The mixture A₄B in a one-dimensional trap, with contact forces

Four bosons A of mass 4 and one particle B of mass 1 move in ℝ, each with p²/2m + ½mx² (ħ = ω = 1). A pair at distance r has V = 0 for AA and V = −0.25δ(r) for AB. E is the ground-state energy.

Bounds, including those on the pairs' levels, are rounded outwards (lower ones down, upper ones up). The gap and percentages come from the printed numbers.

The total mass is 16 + 1 = 17. Post's identity makes H − 1/2 a sum of pair terms ½wp² + ½kr² + V, with k = mm′/17 and w = (m + m′)²/(17mm′). For gδ(r) the lowest level is η√(wk), where 2Γ(¾ − η/2)/Γ(¼ − η/2) = −γ and γ = g/(w³k)^¼.
pair | number | k | w | √(wk) | γ | η | level ≥
AA | 6 | 16/17 | 4/17 | 0.47059 | 0 | 0.50000 | 0.2352
AB | 4 | 4/17 | 25/68 | 0.2941 | −0.7603 | −0.0818 | −0.0241
So E ≥ 0.5 + 6 × 0.2352 − 4 × 0.0241 = 1.8148.

The internal kinetic energy of A₄ can be reshared, since any normalized mix of pᵢ − P/N, pⱼ − P′/N′ and two species' relative momentum is conjugate to r, with P and P′ their total momenta. A share s from N bosons of total mass M gives like pairs w = 4s/M, and n unlike pairs √w = Σ√(s(N − 1)²/Mn) + √((M + M′)²/17MM′n). A gives 0.82 (was 16/17) to AA and 0.18 (was 1/17) to AB (7 ms to optimize).
pair | w, rounded down | √(wk) | γ | η | level ≥
AA | 0.82 × 1/4 ≥ 0.20500 | 0.4393 | 0 | 0.5000 | 0.2196
AB | [√(0.18 × 9/64) + √(17/64)]² ≥ 0.45493 | 0.3272 | −0.6480 | 0.0261 | 0.0085
Now E ≥ 0.5 + 6 × 0.2196 + 4 × 0.0085 = 1.8516.

From above take exp(−½Σar²), with a = 0.95 for AA and 0.38 for AB. A pair has ⟨r²⟩ = (1/2)R and ⟨δ⟩ = 1/√(πR), where R is its resistance in a network of conductances a. Modes within A have stiffness 4 × 0.95 + 1 × 0.38 = 4.18. Energies are rounded up.
pair | R | (1/4)a(1/m + 1/m′) | (1/4)kR | ⟨V⟩ | all such pairs
AA | 2/4.18 ≈ 0.4785 | 0.11875 | 0.11259 | 0 | 1.38804
AB | (3/4)/4.18 + 1/1.520 ≈ 0.8373 | 0.11875 | 0.04926 | −0.15414 | 0.05548
With the centre of mass, E ≤ 1.9436.

So 1.8516 ≤ E ≤ 1.9436. The gap 0.0920 is 15% of the trial state's Σ|⟨V⟩| = 0.617, and resharing closed 29% of Post's. Gaussians of the unrounded widths overshoot the reshared levels by totals of 0.0006 for AA and 0.0898 for AB, leaving 0.0016 for the trial state's extra kinetic energy and rounding.

Changing only AB gives:
V for AB | A's share to AB | Post | reshared | upper
0.25δ(r) | 0.052 | 2.880 | 2.880 | 2.964
−0.125δ(r) | 0.1 | 2.205 | 2.210 | 2.236
−0.5δ(r) | 0.39 | 0.657 | 0.950 | 1.269